Conserved strings in the cluster model in a field on a triangle

Each site has a spin ½ with Pauli matrices X, Y, Z, and a string is a product of these. Find the lowest eigenvalue E₀, and the next, of
  (a) H = −X₁Z₂Z₃ − Z₁X₂Z₃ − Z₁Z₂X₃ − Y₁ − Y₂ − Y₃
  (b) H = −X₁Z₂Z₃ − Z₁X₂Z₃ − Z₁Z₂X₃ − 2Y₁ − 2Y₂ − 2Y₃

Lower bounds are rounded down.

(a) A sum Σ aP of mutually anticommuting strings squares to Σ a², so it is at least −√(Σ a²). Splitting the terms into such groups,
  −Y₁ − Z₁Z₂X₃ ≥ −√(1 + 1) = −√2
  −Y₂ − Z₁X₂Z₃ ≥ −√(1 + 1) = −√2
  −X₁Z₂Z₃ − Y₃ ≥ −√(1 + 1) = −√2
and E₀ ≥ −3√2 ≥ −4.2427.

The independent strings q₁ = Y₁Y₂ and q₂ = Y₁Y₃ commute with each other and with every term, so each can be set to ±1. Since Z₁X₂Z₃ = q₁·X₁Z₂Z₃, Z₁Z₂X₃ = q₂·X₁Z₂Z₃, Y₂ = q₁·Y₁, Y₃ = q₂·Y₁,
  H = (−1 − q₁ − q₂)X₁Z₂Z₃ + (−1 − q₁ − q₂)Y₁.
Here X₁Z₂Z₃ and Y₁ anticommute. In a sector their sum is traceless, and gives a square root with either sign.

Each row is a sector. Its lowest level is the constant, if any, minus the length of each vector of coefficients.
q₁ q₂ | coefficients of X₁Z₂Z₃, Y₁ | lowest level
+ + | (−3, −3) | −3√2 ≈ −4.243
+ − | (−1, −1) | −√2 ≈ −1.414
− + | (−1, −1) | −√2 ≈ −1.414
− − | (1, 1) | −√2 ≈ −1.414

Each choice of the q's and of the roots' signs holds one state. So E₀ = −3√2 ≈ −4.2426, with one state. The next level is −√2, and the gap is 2√2 ≈ 2.8284. The first bound was already exact.

(b) Grouping the terms,
  −2Y₁ − Z₁Z₂X₃ ≥ −√(4 + 1) = −√5
  −2Y₂ − Z₁X₂Z₃ ≥ −√(4 + 1) = −√5
  −X₁Z₂Z₃ − 2Y₃ ≥ −√(1 + 4) = −√5
and E₀ ≥ −3√5 ≥ −6.7083.

As before,
  H = (−1 − q₁ − q₂)X₁Z₂Z₃ + (−2 − 2q₁ − 2q₂)Y₁.

q₁ q₂ | coefficients of X₁Z₂Z₃, Y₁ | lowest level
+ + | (−3, −6) | −3√5 ≈ −6.708
+ − | (−1, −2) | −√5 ≈ −2.236
− + | (−1, −2) | −√5 ≈ −2.236
− − | (1, 2) | −√5 ≈ −2.236

Each choice of the q's and of the roots' signs holds one state. So E₀ = −3√5 ≈ −6.7082, with one state. The next level is −√5, and the gap is 2√5 ≈ 4.4721. The first bound was already exact.